Temple's bound for He₂H₆⁹⁺ as an uneven chain

Nuclei 1–8, of charges 1, 1, 2, 1, 1, 2, 1, 1, are fixed on the z axis at 0, 0.75, 1.5, 2, 2.75, 3.25, 4 and 4.75. An electron in ℝ³, at distances r₁, …, r₈ from them, has H = −½Δ − 1/r₁ − 1/r₂ − 2/r₃ − 1/r₄ − 1/r₅ − 2/r₆ − 1/r₇ − 1/r₈ in atomic units. We enclose its ground energy E from a trial function's mean ⟨H⟩ and variance σ².

Bounds are rounded outwards (lower ones down, upper ones up), and gaps come from the printed numbers. Each basis's ⟨H⟩ and Eckart's numerator are rounded up, and ρ and Eckart's denominator down.

The point group D∞h makes the sites within {1,8}, {2,7}, {3,6} and {4,5} equivalent. The distances, which the sums use unrounded, are
site | to 1 | to 2 | to 3 | to 4 | to 5 | to 6 | to 7 | to 8 | others' charge/distance, summed | ⟨H⟩ in its 1s orbital
1 | 0 | 0.75 | 1.5 | 2 | 2.75 | 3.25 | 4 | 4.75 | 4.61 | −4.38
2 | 0.75 | 0 | 0.75 | 1.25 | 2 | 2.5 | 3.25 | 4 | 6.66 | −5.40
3 | 1.5 | 0.75 | 0 | 0.5 | 1.25 | 1.75 | 2.5 | 3.25 | 6.65 | −7.91
4 | 2 | 1.25 | 0.5 | 0 | 0.75 | 1.25 | 2 | 2.75 | 9.10 | −6.37

The ground state has no node, so the group leaves it unchanged, and all trial functions below are invariant too. If ρ is at most the next level of that symmetry, then ⟨(H−E)(H−ρ)⟩ ≥ 0, so E ≥ ⟨H⟩ − σ²/(ρ − ⟨H⟩) once ⟨H⟩ < ρ. Birman–Schwinger with N Sturmian shells on each of the 8 sites and a bounded tail certifies these floors under the first three such levels:
N | lowest | second | third | time
2 | −12.0 | −9.19 | −8.58 | 20 ms
4 | −9.27 | −6.60 | −5.39 | 20 ms
6 | −8.83 | −6.06 | −4.58 | 30 ms
8 | −8.72 | −5.92 | −4.36 | 50 ms
12 | −8.68 | −5.87 | −4.27 | 0.1 s
20 | −8.660 | −5.859 | −4.239 | 0.9 s
So take ρ = −5.86.

As a first trial function u, add up
−e^(−0.6rᵢ²) + 2e^(−5rᵢ²) for i = 2,7;
2e^(−0.6rᵢ²) + 10e^(−5rᵢ²) for i = 3,6;
e^(−0.6rᵢ²) + 8e^(−5rᵢ²) for i = 4,5.
With T = −½Δ and V = T − H, normalized u has ⟨T⟩ = 2.76, ⟨V⟩ = 11.20, ‖Tu‖² = 23.10, 2⟨Tu,Vu⟩ = 88.31 and ⟨V²⟩ = 144.78. So ⟨H⟩ is in [−8.44, −8.43] and σ² = ‖Hu‖² − ⟨H⟩² ≈ 23.10 − 88.31 + 144.78 − 71.13, from unrounded integrals, is at most 8.44, which gives E ≥ −8.44 − 8.44/2.57 ≥ −11.8.

Now give each site Gaussians with exponents 0.12×2.5ʲ, j = 0–31 for s, 1–10 for p, 1–6 for d and 2–4 for f, and keep their combinations of that symmetry; the interval integrals take 23 s. Temple uses the Ritz vector, and Lehmann's bound is Temple's maximized over the basis, which grows in j or in angular momentum, whichever gives the smaller σ². The split is the percentage of σ² within 0.05 of a site, from 0.05 to 0.5, and beyond 0.5 (uncertified).
basis | size | ⟨H⟩ | σ² ≤ | split | Temple | Lehmann | its gap/(−E)
s, j≤3 | 16 | −8.417 | 6.96 | 35/53/12 | −11.14 | −10.40 | 23%
s, j≤6 | 28 | −8.648 | 3.71 | 85/15/<1 | −9.98 | −9.52 | 10%
s, j≤10 | 44 | −8.653 | 0.768 | 91/9/<1 | −8.93 | −8.89 | 2.7%
s, j≤15 | 64 | −8.6538 | 0.142 | 52/46/2 | −8.705 | −8.701 | 0.55%
s, j≤20 | 84 | −8.6538 | 0.0794 | 15/82/3 | −8.683 | −8.677 | 0.27%
sp, j≤20 | 124 | −8.65525 | 0.0158 | 49/45/6 | −8.6610 | −8.6603 | 0.058%
spd, j≤20 | 148 | −8.65540 | 0.00743 | 99/1/<1 | −8.6581 | −8.6580 | 0.030%
spd, j≤25 | 168 | −8.655402 | 0.000862 | 87/10/3 | −8.65572 | −8.65571 | 0.0036%
spd, j≤31 | 192 | −8.6554026 | 0.000168 | 34/50/16 | −8.655463 | −8.655458 | 0.00064%
spdf, j≤31 | 204 | −8.6554027 | 0.000161 | 35/47/18 | −8.655461 | −8.655457 | 0.00063%
In the last row Temple's bound is 0.000161/2.80 ≈ 5.8×10⁻⁵ under ⟨H⟩, and beats the Sturmian floor −8.660.

Raising the top exponent from 1.1×10⁷ to 1.1×10⁹ divides σ² by 8.6 and lifts Temple's bound by 0.0024, while the unrounded ⟨H⟩ moves by less than 10⁻⁹. A missing cusp costs variance in proportion to (charge × ψ)² at the site. The best ψ has |ψ| = 0.035 at {1,8}, |ψ| = 0.25 at {2,7}, |ψ| = 1.2 at {3,6} and |ψ| = 0.95 at {4,5}, which, counting every site, predicts shares of <1%, 1%, 86% and 13%; within 0.05 of the sites, the row spd, j≤20 has <1%, 1%, 86% and 13%. In the row s, j≤6, Lehmann's vector cuts Temple's error, measured from −8.6554027, 1.5-fold although only 75% of it is the wanted state; 22% is the last row's second Ritz state, at −5.86.

Leaving out some of the 204 functions moves the two unrounded bounds as follows:
left out | ⟨H⟩ rises by | Lehmann falls by
j>10 | 2.3×10⁻⁵ | 0.17
exponents up to 0.3 | 5.1×10⁻⁶ | 2.1×10⁻⁵
p | 0.00013 | 0.0032
d | 3.8×10⁻⁵ | 0.00094
f | 2.7×10⁻⁸ | 1.4×10⁻⁶
those on {1,8} | 2.3×10⁻⁵ | 4.6×10⁻⁵
those on {2,7} | 0.0010 | 0.00072
those on {3,6} | 0.039 | 0.17
those on {4,5} | 0.0087 | 0.021

The second level's floor from N = 2, −9.19, is under E itself and can't serve as ρ. With ρ = −6.6 from N = 4, Temple's last gap would be 7.8×10⁻⁵ in place of 5.8×10⁻⁵. Ignoring symmetry, ρ couldn't exceed the first excited level, about −7.883 (uncertified), which would widen the gap at least 3.6-fold. Lehmann's method with two levels under ρ = −4.24 gives E ≥ −8.655437. Its floor for the second level of this symmetry, with the second Ritz value, puts that level in [−5.856604, −5.856545], which is [2.798798, 2.798892] above E. By Eckart's inequality, at most (⟨H⟩ − E)/(ρ − E) ≤ 3.5×10⁻⁵/2.79 ≤ 1.3×10⁻⁵ of the last Ritz vector's squared norm lies outside the true state. Altogether −8.655437 ≤ E ≤ −8.6554027.